Bound states of a network with six attractive vertices and one lead

The wires are AB, IJ, IK, LM of length 1; AD, BC, FH, FI of length 2; BE, CH, DG, EF, KL of length 3. A half-infinite lead starts at C. A continuous ψ has the energy ∫ψ′² + Σαψ(vertex)², with α = −1 at D and J; α = −1/2 at A, B, C and E; α = 0 at F, I and M; α = 1 at K and L; α = 2 at H; α = 3 at G. Count the levels λ = −κ² below the continuum, and bound them.

Bounds on λ and κ are rounded outwards (lower ones down, upper ones up), and for the supersolution κ coth κℓ is rounded down and κ/sinh κℓ up. Percentages and factors come from the printed bounds, and are rounded up.

For given vertex values, named after the vertices, the least energy is approached with ψ linear on the wires and nearly constant on the leads:

A² + 4B²/3 + C²/3 − D²/6 + E²/6 + 4F²/3 + 10G²/3 + 17H²/6 + 5I²/2 + 7K²/3 + 7L²/3 + M² − 2AB − AD − BC − 2BE/3 − 2CH/3 − 2DG/3 − 2EF/3 − FH − FI − 2IJ − 2IK − 2KL/3 − 2LM
= (10/3)(G − D/10)² − (1/5)(D + 5A/2)² + (9/4)(A − 4B/9)² + (M − L)² + (4/3)(L − K/4)² + (9/4)(K − 4I/9)² + (8/9)(B − 9C/16 − 3E/8)² + (5/96)(C − 18E/5 − 32H/5)² − (19/30)(E + 10F/19 + 36H/19)² + (113/38)(H + 5F/113)² + (1019/678)(F − 339I/1019)² + (17326/9171)(I − 9171J/17326)² − (9171/17326)J².

With three negative squares, there are exactly three negative levels.

Cutting every wire at its midpoint lowers all levels, and forcing ψ = 0 at a vertex's neighbours raises the lowest. Either way, each attractive vertex is left at the centre of a star, whose κ solves one equation.

vertex | cut star | pinned star
A | κ[tanh(κ/2) + tanh(κ)] = 1/2, κ ≤ 0.602 | unbound: Σ1/ℓ = 3/2 ≥ 1/2
B | κ[tanh(κ/2) + tanh(κ) + tanh(3κ/2)] = 1/2, κ ≤ 0.426 | unbound: Σ1/ℓ = 11/6 ≥ 1/2
C | κ[1 + tanh(κ) + tanh(3κ/2)] = 1/2, κ ≤ 0.295 | unbound: Σ1/ℓ = 5/6 ≥ 1/2
D | κ[tanh(κ) + tanh(3κ/2)] = 1, κ ≤ 0.714 | κ[coth(2κ) + coth(3κ)] = 1, κ ≥ 0.323
E | κ[2 tanh(3κ/2)] = 1/2, κ ≤ 0.436 | unbound: Σ1/ℓ = 2/3 ≥ 1/2
J | κ[tanh(κ/2)] = 1, κ ≤ 1.544 | unbound: Σ1/ℓ = 1 ≥ 1

So −2.39 ≤ λ₁ ≤ −0.104.

For given vertex values, the least energy plus κ²∫ψ² is a quadratic form. Its matrix Q has the diagonal α + κ×(leads) + Σκ coth κℓ and the off-diagonals −κ/sinh κℓ. At κ = 0.89, (κ coth κℓ, κ/sinh κℓ) is (1.251, 0.880) for ℓ = 1; (0.942, 0.309) for ℓ = 2; (0.898, 0.124) for ℓ = 3. Rounded down and applied to (1, 1, 1, 1, 1, 2, 1, 1, 14, 50, 4, 1, 1), Q gives

A: 1.693×1 − 0.880×1 − 0.309×1 = 0.504
B: 2.591×1 − 0.880×1 − 0.309×1 − 0.124×1 = 1.278
C: 2.230×1 − 0.309×1 − 0.124×1 = 1.797
D: 0.840×1 − 0.309×1 − 0.124×1 = 0.407
E: 1.296×1 − 0.124×(1 + 2) = 0.924
F: 2.782×2 − 0.124×1 − 0.309×(1 + 14) = 0.805
G: 3.898×1 − 0.124×1 = 3.774
H: 3.840×1 − 0.124×1 − 0.309×2 = 3.098
I: 3.444×14 − 0.309×2 − 0.880×(50 + 4) = 0.078
J: 0.251×50 − 0.880×14 = 0.23
K: 3.149×4 − 0.880×14 − 0.124×1 = 0.152
L: 3.149×1 − 0.124×4 − 0.880×1 = 1.773
M: 1.251×1 − 0.880×1 = 0.371

Such a positive vector with no negative row (a supersolution) makes Q positive semidefinite, so λ₁ ≥ −0.7921. In general Q has one negative pivot for each level below −κ². Take the pivots from A to M.

At κ = 0.883 they are 1.68, 2.11, 2.17, 0.758, 1.28, 2.75, 3.87, 3.79, 3.40, 0.019, 0.122, 3.01, 0.989, and at 0.882 the negative one is K's −0.010, so −0.7797 ≤ λ₁ ≤ −0.7779.
At κ = 0.535 they are 1.27, 1.14, 1.14, 0.024, 0.410, 1.81, 0.448, 2.66, 2.74, −0.238, 2.80, 2.66, 0.751, and at 0.534 the negative ones are G's −0.13 and J's −0.23, so −0.2863 ≤ λ₂ ≤ −0.2851.
At κ = 0.197 they are 1.04, 0.459, 0.077, −3.99, 0.104, 0.470, 2.29, 0.163, −7.59, 0.143, 2.40, 2.34, 0.592, and at 0.196 the negative ones are D's −4.2, H's −0.058 and J's −0.017, so −0.03881 ≤ λ₃ ≤ −0.03841.

Against those upper bounds, κ² of the deepest cut stars overstates the binding energies by at most a factor of 3.1, 79% and a factor of 9.5, and the supersolution, with κ set just above the numerical ground state's, overstates the first by at most 1.9%.